A moment bootstrap for the ionic Hubbard model on the sawtooth chain at n = 1

Spin-½ electrons move on an infinite one-dimensional lattice with sites A and B in each cell. Each cell's bonds, with the far end's cell offset in brackets, are of two types:
  α (base): A–A(1), with t = 1
  β (teeth): A–B, B–A(1), with t = 0.7
Coordination numbers are 4 for A, and 2 for B.

  H = −Σ_bonds t T_ij + Σ_sites [U d_i + ε n_i],

with T_ij = Σ_σ (c†_iσ c_jσ + h.c.), n_i = n_i↑ + n_i↓ and d_i = n_i↑ n_i↓. Here U = 3; ε = 3 on A; ε = −3 on B. There is n = 1 electron per site, and e is the ground-state energy per site. Which families of operators raise the lower bound on e most?

Bounds on e are rounded outwards (lower ones down, upper ones up). Gaps and percentages come from the rounded bounds.

For any operators O_a, the matrix ⟨O_a† O_b⟩ is positive semidefinite. The expectation values (moments) of a ground state averaged over the symmetries of H obey this. So the least energy of all symmetric moments that do, and that have the given density, is a lower bound, which a sum of squares certifies. Sites are named by position, so B1 is site B of cell 1. The equations of motion
  [c↑(A1), H] = −[c↑(A0) + c↑(A2)] − 0.7 [c↑(B0) + c↑(B1)] + 3 c↑(A1) + 3 n↓(A1) c↑(A1),
  [c↑(B0), H] = −0.7 [c↑(A0) + c↑(A1)] − 3 c↑(B0) + 3 n↓(B0) c↑(B0)
suggest which O to try.

Positive density matrices on single bonds, kept throughout, give e ≥ −2.352090. At that optimum the amplitudes g = ⟨c†_i↑ c_j↑⟩ around site A have Σg² = 2 × 0.226² + 2 × 0.404² ≈ 0.429, above Pauli's limit ⟨n↑⟩(1 − ⟨n↑⟩) = 0.226 × 0.774 ≈ 0.175. Operators are taken from windows: those of radius 0 and 1, counted in bonds, around the sites A0 B0 A1 A2 hold 4 and 9 sites. Taking as O every c_i and c†_i in the largest window gives −1.894995. That optimum has Σg² = 2 × 0.082² + 2 × 0.218² ≈ 0.108. The site is empty, spin up, spin down or doubly occupied with probabilities 0.748, 0.126, 0.126 and 0, for which Cauchy–Schwarz allows 0.126(√0.748 + √0)² ≈ 0.094, so no state has these moments. Adding b_iσ = (2n_i,−σ − 1)c_iσ gives −1.872588.

Upper bounds come from trial states. Uncorrelated sites, filled at random so as to minimize just the on-site terms, have energy −1.5. A Hartree–Fock state with no appreciable local spins and about equal densities on equivalent sites gives e ≤ −1.859299. Matrix-product states of bond dimension 16 and 40 give e ≤ −1.869025 and −1.869034. A gap is the distance from a lower bound to −1.869034, relative to the energy −1.5 + 1.869034 = 0.369034 gained over the uncorrelated sites.

Each round now tries every remaining family and keeps the best. One-site operators fill the window of radius 1, and the others that of radius 0, which has 4 bonds. Here a pair i, j is a bond; a triple i, j, k is any three connected sites; l is two bonds from i; ñ_i = n_i − 1; S is the spin. Adjoints and all spin components are included. The 3-site ρ is the density matrix of the sites A0 B0 A1, A0 A1 A2, A0 A1 B1 and B0 A1 B1. A ground state also has ⟨[H, O]⟩ = 0, which is tried for number-conserving O of low degree whose equation needs no new moments. Each entry is the rise of the rounded lower bound, in percent of the distance 0.003554 from −1.872588 to the upper bound, and 0 stands for anything under 0.05.
family | new moments at first | round 1 | round 2 | round 3 | round 4 | round 5 | round 6
{n_i, n_i², S_i, c†_i c_j} | 93 | 12.4 | 0.2 | 0 | 0 | 0 | 0
{c_i c_i, c_i c_j} | 33 | 4.4 | 0.4 | 0 | 0 | 0.1 | 0
ñ_i c_j | 68 | 45.0 | 11.1 | 2.2 | 2.2 | kept | kept
S_i c_j | 73 | 63.6 | 20.0 | kept | kept | kept | kept
c†_i c_j c_j | 70 | 15.4 | 5.6 | 0.7 | 1.2 | 2.3 | kept
S_i S_j | 9 | 0 | 0 | 0 | 0 | 0 | 0
ñ_i ñ_j | 7 | 0 | 0 | 0 | 0 | 0 | 0
S_i b_j | 73 | 63.7 | kept | kept | kept | kept | kept
c†_i c_j c_k | 225 | 38.4 | 5.9 | 3.6 | kept | kept | kept
ñ_i c_l | 50 | 0 | 0.2 | 0 | 0.4 | 0.3 | 0.3
3-site ρ | 210 | 33.6 | 9.5 | 2.3 | 1.1 | 0.8 | 0.3
⟨[H, O]⟩ = 0 | 0 | 0.1 | 1.4 | 0.1 | 0.2 | 0.3 | 1.1
Once S_i b_j is in, the gain from ⟨[H, O]⟩ = 0 grows from 0.1% to 1.4%. Most of what S_i c_j offered in round 1 is also supplied by S_i b_j. Most of what ñ_i c_j offered in round 1 is also supplied by S_i b_j.

In the ladder each row adds to those above it. The last columns are some uncertified means at one optimum. Sums and limits use their unrounded values.
added | moments | largest matrix | seconds for this solve alone | lower bound | gap | n_i on A | d_i on B | n_i on B | T_ij on α | T_ij on β | Σg² | its Cauchy–Schwarz limit
bonds only | 22 | 4 | <0.1 | −2.352090 | 131% | 0.453 | 0.564 | 1.547 | 0.906 | 1.615 | 0.429 | 0.163
c_i | 31 | 9 | <0.1 | −1.894995 | 7.0% | 0.252 | 0.748 | 1.748 | 0.327 | 0.870 | 0.108 | 0.094
b_i | 52 | 18 | <0.1 | −1.872588 | 0.96% | 0.213 | 0.790 | 1.787 | 0.277 | 0.806 | 0.091 | 0.093
S_i b_j | 125 | 26 | <0.1 | −1.870323 | 0.35% | 0.209 | 0.795 | 1.791 | 0.272 | 0.802 | 0.090 | 0.092
S_i c_j | 205 | 34 | 0.1 | −1.869612 | 0.16% | 0.208 | 0.796 | 1.792 | 0.269 | 0.802 | 0.089 | 0.092
c†_i c_j c_k | 469 | 52 | 0.4 | −1.869484 | 0.12% | 0.208 | 0.796 | 1.792 | 0.269 | 0.802 | 0.089 | 0.092
ñ_i c_j | 528 | 60 | 0.5 | −1.869405 | 0.10% | 0.208 | 0.796 | 1.792 | 0.268 | 0.802 | 0.089 | 0.092
c†_i c_j c_j | 590 | 68 | 0.7 | −1.869325 | 0.079% | 0.208 | 0.797 | 1.792 | 0.268 | 0.801 | 0.089 | 0.092
⟨[H, O]⟩ = 0 | 590 | 68 | 0.7 | −1.869286 | 0.068% | 0.207 | 0.797 | 1.793 | 0.267 | 0.801 | 0.089 | 0.092
all the others at once | 799 | 72 | 1 | −1.869268 | 0.063% | 0.207 | 0.797 | 1.793 | 0.267 | 0.801 | 0.089 | 0.092
A spin with four neighbours has Σ_j S_i·S_j ≥ −1.5. In the row 'b_i', site A holds a spin with probability 0.206, which allows −0.309, yet the sum is −0.336. The later rows respect this to 0.01 at that site.

From the bound −1.869286 after round 6, leaving out c_i costs 0.011424; b_i costs 0.003364; S_i c_j costs 0.000196; ñ_i c_j costs 0.000142; c†_i c_j c_k costs 0.000128; c†_i c_j c_j costs 0.000109; ⟨[H, O]⟩ = 0 costs 0.000039; S_i b_j costs next to nothing.

Result: −1.869268 ≤ e ≤ −1.869034, a gap of 0.063%. The best mean-field energy found, −1.859299, is too high by 0.009735 to 0.009969.